Hydrogen in a hard sphere with an electric field and a magnetic field

In atomic units and without spin, H = ½(p + A)² − 1/r + 0.08z, with A = 0.2(−y, x, 0), in the continuum ball r < 6, with ψ = 0 at its wall. Enclose E, the lowest level with L_z = −1. Levels are counted within that sector.

Bounds are rounded outwards (lower ones and floors down, upper ones up). Gaps come from the printed numbers.

Split off U = 0.08z + 0.02(x² + y²), which is at least −0.48 in the ball. The rest, including 0.2L_z, separates, and local energies bound its first levels:
level | orbital | at least | with U = −0.48
1 | 2p | −0.2556 | −0.7356
2 | 3d | −0.0197 | −0.4997
3 | 4f | 0.2215 | −0.2585
4 | 3p | 0.2215 | −0.2585
5 | 5g | 0.4875 | 0.0075
6 | 4d | 0.6020 | 0.1220

Try f = r(6 − r)Y(1, −1), where Y(ℓ, m) are normalized spherical harmonics with Condon–Shortley signs.
  zY(1, −1) = r[(√5/5)Y(2, −1)], and ⟨r⟩ = 15/4.
  (x² + y²)Y(1, −1) = r²[(4/5)Y(1, −1) − (2√14/35)Y(3, −1)], and ⟨r²⟩ = 15.
With ⟨½p²⟩ = 7/24 and ⟨1/r⟩ = 7/24, E ≤ 7/24 − 7/24 − 0.2 + 0.24 ≤ 0.0400, and the variance is 0.1202. Temple's bound E ≥ ⟨H⟩ − variance/(ρ − ⟨H⟩) needs a floor ρ under level 2 but above ⟨H⟩, and −0.4997 is too low.

To raise it, replace U by sU − 0.48(1 − s), so that every level rises with s. A floor ρ for one level then stays valid at larger s. There, each negative root of (H − ρ)v = μ(H − ρ)²v in a basis gives a floor ρ + 1/μ for one of the levels below (Lehmann). With 105 polynomials, and each s chosen beforehand from their Ritz values:
s | floor used | new floors, from level 1 | seconds, given the matrices
0.15 | 0.1220 for level 6 | −0.6402, −0.4047, −0.1658, −0.1511, 0.1073 | 0.006
0.5 | 0.1073 for level 5 | −0.4319, −0.1961, 0.0514, 0.0921 | 0.008
0.55 | 0.0921 for level 4 | −0.4037, −0.1679, 0.0825 | 0.007
1 | 0.0825 for level 3 | −0.1665, 0.0726 | 0.006
With ρ = 0.0726 as the floor for level 2, the single function f gives about 0.04000 − 0.1202/0.0326, so E ≥ −3.7. Four orthogonal functions, each normalized, do better:
function | row of H | row of H² | coefficient
r(6 − r)Y(1, −1) | 0.040, 0.284, 0.139, −0.071 | 0.1218, 0.2761, 0.0488, −0.0370 | 10
r(6 − r)(r − 15/4)Y(1, −1) | 0.284, 0.561, 0.064, −0.055 | 0.2761, 1.0239, 0.1265, −0.1006 | −3
r²(6 − r)Y(2, −1) | 0.139, 0.064, 0.259, 0.164 | 0.0488, 0.1265, 0.2918, 0.1237 | −2
r³(6 − r)Y(3, −1) | −0.071, −0.055, 0.164, 0.556 | −0.0370, −0.1006, 0.1237, 0.7606 | 1
That mixture has ⟨H⟩ ≈ −12.937/114 ≈ −0.113, ⟨H²⟩ ≈ 5.6917/114 ≈ 0.0499 and variance 0.0371, so −0.32 ≤ E ≤ −0.11.

Lehmann's lower bound is Temple's for the best mixture. Here it and Ritz's upper bound use polynomials in r, x, y and z that vanish at the wall, and Δ ≈ 0.239 is the distance to level 2.
degree | functions | Lehmann from 0.0726 | Ritz | gap/Δ | seconds, given the matrices
2 | 1 | −3.7 | 0.1 | 16 | 0.005
3 | 3 | −0.32 | −0.11 | 0.88 | 0.005
4 | 6 | −0.180 | −0.154 | 0.11 | 0.006
5 | 10 | −0.1682 | −0.1640 | 0.018 | 0.003
6 | 15 | −0.16674 | −0.16608 | 0.0028 | 0.004
8 | 28 | −0.1664786 | −0.1664692 | 3.9e-5 | 0.004
10 | 45 | −0.16647523 | −0.16647481 | 1.8e-6 | 0.005
12 | 66 | −0.1664748618 | −0.1664748556 | 2.6e-8 | 0.006
The first floor, −0.4997, is below E itself.

The best function has ⟨z⟩ ≈ −1.41 (f has 0) and ⟨x² + y²⟩ ≈ 6.42 (f has 12.0), and its largest weights are 0.7658 on Y(1, −1), 0.1836 on Y(2, −1), 0.0432 on Y(3, −1), 0.0065 on Y(4, −1) and 8.0e-4 on Y(5, −1) (uncertified).

Scaling the applied fields:
factor | steps in s | level 2's floor before | after | lower | upper
0.1 | 1 | 0.1123 | 0.1614 | −0.074444 | −0.074443
0.3 | 1 | −0.0237 | 0.1303 | −0.105754 | −0.105753
0.7 | 2 | −0.2957 | 0.0903 | −0.147024 | −0.147023
1 | 4 | −0.4997 | 0.0726 | −0.166475 | −0.166474
1.3 | 6 | −0.7037 | 0.0602 | −0.182355 | −0.182354